How densely can fermions fill a Landau level with some angular momenta forbidden?

Two species of fermions, in equal numbers, occupy one Landau level of the infinite plane, with magnetic length 1, and m is a pair's relative angular momentum. We bound the greatest filling ν, in particles per flux quantum, at which (a) no like pair has m = 1, and no unlike pair m = 0, 2 or 3; (b) no like pair has m = 1 or 5, and no unlike pair m = 2; (c) no like pair has m = 1, 3 or 5, and no unlike pair m = 1 or 2.

Ceilings on ν are rounded up, and ratios come from the printed numbers.

A particle has on average aₘ ≥ 0 partners of relative angular momentum m in its own species, and bₘ ≥ 0 in the other. The guiding centres Rⱼ have three nonnegative structure factors s = ⟨|Σⱼσⱼ exp(ik·Rⱼ)|²⟩/N, averaged over angles. In s₊, σ = 1 and the mean density's peak is removed; in s₋, σ = ±1 by species; and in sₓ, σ flips the species. With [f] = ∫s f exp(−x/2) dx, x = k² and Laguerre's Lₘ(x),

aₘ = ν − 2(−1)ᵐ + ([Lₘ]₊ + [Lₘ]₋)/2, bₘ = ν + ([Lₘ]₊ − [Lₘ]₋)/2, [Lₘ]ₓ = (−1)ᵐ(2 − bₘ).

The last relation holds because swapping a pair's labels is, by the statistics, swapping its positions. Likewise aₘ = 0 for even m. A nonnegative function has a nonnegative moment, and adding amplitudes until only ν is left caps ν. Interval arithmetic proves each inequality for all x ≥ 0.

(a) a₁ = b₀ = b₂ = b₃ = 0. Laughlin's Π(zᵢ − zⱼ)³, with the species apart, reaches ν = 1/3.
W₊ = 0.6245L₀ + 0.25L₁ + 0.1245L₂ + 0.0005L₃ + 0.0005L₄ − 0.0005L₅ = 0.9995 − 0.5x + 0.124x²/2 + 0.0025x³/6 − 0.002x⁴/24 + 0.0005x⁵/120 ≥ 0
W₋ = 0.0025L₀ + 0.0005L₂ − 0.0005L₃ + 0.0005L₄ − 0.0005L₅ = 0.0025 + 0.001x − 0.003x²/2 + 0.0035x³/6 − 0.002x⁴/24 + 0.0005x⁵/120 ≥ 0
Y = 0.149L₀ − 0.25L₁ + 0.021L₂ + 0.066L₃ + 0.033L₄ = 0.019 − 0.122x + 0.417x²/2 − 0.198x³/6 + 0.033x⁴/24 ≥ 0

x | 0.3 | 0.5 | 1 | 2 | 3.6 | 4 | 8.4 | 11.7
W₊ | 0.855 | 0.765 | 0.562 | 0.250 | 0.011 | 0.001 | 1.181 | 3.656
W₋ | 0.003 | 0.003 | 0.003 | 0.002 | 0.002 | 0.003 | 0.010 | 0.095
Y | 0.0003 | 0.006 | 0.074 | 0.367 | 0.973 | 1.107 | 0.992 | 0.046

So 0 ≤ [W₊]₊ + [W₋]₋ + [Y]ₓ + 0.033b₄ + 0.001a₅ = 1.782 − 1.999ν, and ν ≤ 0.8915.

(b) a₁ = a₅ = b₂ = 0. Halperin's state, with powers 7 (like) and 3 (unlike), reaches ν = 1/5.
W₊ = 0.5965L₀ + 0.239L₁ + 0.177L₂ − 0.0105L₃ − 0.001L₄ − 0.0005L₅ = 1.0005 − 0.555x + 0.1345x²/2 + 0.0195x³/6 − 0.0035x⁴/24 + 0.0005x⁵/120 ≥ 0
W₋ = 0.5955L₀ + 0.238L₁ + 0.1L₂ + 0.0105L₃ − 0.001L₄ − 0.0005L₅ = 0.9425 − 0.463x + 0.1205x²/2 − 0.0015x³/6 − 0.0035x⁴/24 + 0.0005x⁵/120 ≥ 0
Y = 0.001L₀ − 0.001L₁ + 0.001L₂ = 0.001 − 0.001x + 0.001x²/2 ≥ 0

x | 0.5 | 1.1 | 2 | 3.4 | 4.3 | 7 | 9.8 | 15
W₊ | 0.740 | 0.475 | 0.183 | 0.001 | 0.072 | 1.245 | 4.111 | 14.56
W₋ | 0.726 | 0.506 | 0.253 | 0.037 | 0.002 | 0.288 | 0.988 | 2.491
Y | 0.001 | 0.001 | 0.001 | 0.003 | 0.006 | 0.019 | 0.039 | 0.099

So 0 ≤ [W₊]₊ + [W₋]₋ + [Y]ₓ + 0.021b₃ = 1.988 − 2.001ν, and ν ≤ 0.9936.

(c) a₁ = a₃ = a₅ = b₁ = b₂ = 0. Halperin's state, with powers 7 (like) and 3 (unlike), reaches ν = 1/5.
W₊ = 0.363L₀ + 0.226L₁ + 0.168L₂ + 0.1095L₃ + 0.0745L₄ + 0.039L₅ + 0.0195L₆ = 0.9995 − 1.5005x + 1.626x²/2 − (19/16)x³/6 + 0.562x⁴/24 − 0.156x⁵/120 + 0.0195x⁶/720 ≥ 0
W₋ = W₊ ≥ 0

x | 0.5 | 1 | 1.9 | 2.1 | 4 | 6.6 | 6.8 | 10
W₊ | 0.429 | 0.136 | 0.0002 | 0.006 | 0.113 | 0.001 | 0.002 | 0.628

So 0 ≤ [W₊]₊ + [W₋]₋ = 1.002 − 1.999ν, and ν ≤ 0.5013.

Optimized ceilings on ν follow, first from the pair constraints up to a given m, and last with one group of them left out.

Constraints | (a) | (b) | (c) | Time
m ≤ 3 | 1.0001 | – | – | 0.07 s
m ≤ 5 | 0.8862 | 0.9895 | 0.6667 | 0.1 s
m ≤ 7 | 0.8702 | 0.8998 | 0.5001 | 0.1 s
m ≤ 11 | 0.8682 | 0.8945 | 0.4877 | 0.3 s
m ≤ 15 | 0.8646 | 0.8942 | 0.4782 | 0.3 s
m ≤ 19 | 0.8641 | 0.8908 | 0.4753 | 0.4 s
m ≤ 18 without aₘ ≥ 0 | 0.8653 | 0.8960 | 0.4855 | –
m ≤ 19 without bₘ ≥ 0 | 0.8714 | 0.8908 | 0.4753 | –
m ≤ 19 without sₓ ≥ 0 | 0.9331 | 0.8908 | 0.4753 | –

So the greatest filling lies (a) between 1/3 and 0.8641, a ratio of 2.59; (b) between 1/5 and 0.8908, a ratio of 4.45; (c) between 1/5 and 0.4753, a ratio of 2.38. With pair constraints alone, the relaxations' optima begin with these uncertified amplitudes, where 0 means under 0.0005:

m | 0 | 1 | 2 | 3 | 4 | 5 | 6 | 7 | 8 | 9
(a) aₘ | 0 | 0 | 0 | 4.17 | 0 | 1.44 | 0 | 0 | 0 | 2.02
(a) bₘ | 0 | 2.95 | 0 | 0 | 0.25 | 1.12 | 1.70 | 0 | 2.87 | 0.21
(b) aₘ | 0 | 0 | 0 | 4.49 | 0 | 0 | 0 | 0.11 | 0 | 4.43
(b) bₘ | 0.90 | 1.64 | 0 | 0 | 0.77 | 1.90 | 1.38 | 1.86 | 0.70 | 0.37
(c) aₘ | 0 | 0 | 0 | 0 | 0 | 0 | 0 | 5.51 | 0 | 0.51
(c) bₘ | 0.99 | 0 | 0 | 0.61 | 0 | 1.10 | 0.40 | 0.63 | 1.12 | 1.15